An electron outside a charged metal sphere

The sphere has radius a = 7 and charge 1, and the electron has ℓ = 1. At height z, with the centrifugal term included, v = 0.25/z − 0.25/(z + 14) − 4.5/(z + 7)² + 1/(z + 7). In atomic units H = −½ d²/dz² + V on the continuum z > 0, with a hard wall at 0 and V = −v. Enclose E, the lowest level.

Bounds are rounded outwards (lower ones down, upper ones up). Gaps and percentages come from the printed numbers.

Near 0, v ≈ 0.25/z + 13/392, and far out v ≈ 1/(z + 7) − 1/(z + 7)² + 171.5/(z + 7)⁴.

The positive function ψ = z (z + 27)^(3.24) exp(−0.37z) has
  Hψ/ψ = V − 0.06845 + 0.25/z + 1.3188/(z + 27) − 3.6288/(z + 27)².
Interval arithmetic shows that this exceeds −0.07 everywhere, so by Barta's theorem E does too.
Some values, each from the unrounded v:
z | z·v | V | Hψ/ψ
0.2 | 0.257 | −1.28 | −0.0593
0.5 | 0.268 | −0.536 | −0.0614
1 | 0.288 | −0.288 | −0.0640
3 | 0.371 | −0.124 | −0.0688
4 | 0.409 | −0.102 | −0.0695
5 | 0.445 | −0.0889 | −0.0697
8 | 0.532 | −0.0666 | −0.0690
10 | 0.578 | −0.0578 | −0.0683
30 | 0.792 | −0.0264 | −0.0645

Temple's E ≥ ⟨H⟩ − variance/(ρ − ⟨H⟩) needs a floor ρ under all but one level. Counting nodes in a staircase below V gives ρ = −0.0336. The trial φ = z (1 + 0.06z)exp(−0.31z) has Hφ = z (−0.02585 − 0.002883z)exp(−0.31z) + (V + 0.25/z)φ, so ⟨H⟩ ≈ 0.03494 − 0.10359 = −0.06865, the first term being kinetic, with variance 2.51e-6. Subtracting 2.51e-6/0.0351 gives E ≥ −0.06873.

Lehmann's and Ritz's bounds from z (1 + (α − 0.25)z)exp(−αz), with a geometric sequence of α chosen afresh in each row. The moments (uncertified) are Ritz's, and the variance is that of the mixture with the highest Temple bound. Gaps are relative to the binding at the best upper bound.
functions | first α | ratio | ⟨z⟩ | ⟨v⟩ | variance | lower | upper | gap/binding | seconds, given the α
1 | 0.31 | – | 5.61 | 0.104 | 2.5e-6 | −0.068726 | −0.068654 | 0.0010 | 0.007
2 | 0.33 | 2 | 5.49 | 0.105 | 1.4e-7 | −0.0686923 | −0.0686884 | 5.7e-5 | 0.008
3 | 0.33 | 1.2 | 5.45 | 0.105 | 8.7e-9 | −0.06869140 | −0.06869117 | 3.3e-6 | 0.009
5 | 0.3 | 1.2 | 5.45 | 0.105 | 5.9e-10 | −0.0686912495 | −0.0686912456 | 5.7e-8 | 0.01

So −0.0686912495 ≤ E ≤ −0.0686912456. Half of the variance comes from z < 6.0 with one function, and from z < 17 with 5. Relative to the binding energy, the earlier lower bound falls short of the best upper one by 1.9% (Barta). The state is bound by about 1870 meV, 0.29 nm above the wall on average.

Some low levels:
level | lower | upper
1 | −0.068692 | −0.068691
2 | −0.032892 | −0.032891
3 | −0.020298 | −0.020297
4 | −0.013917 | −0.013916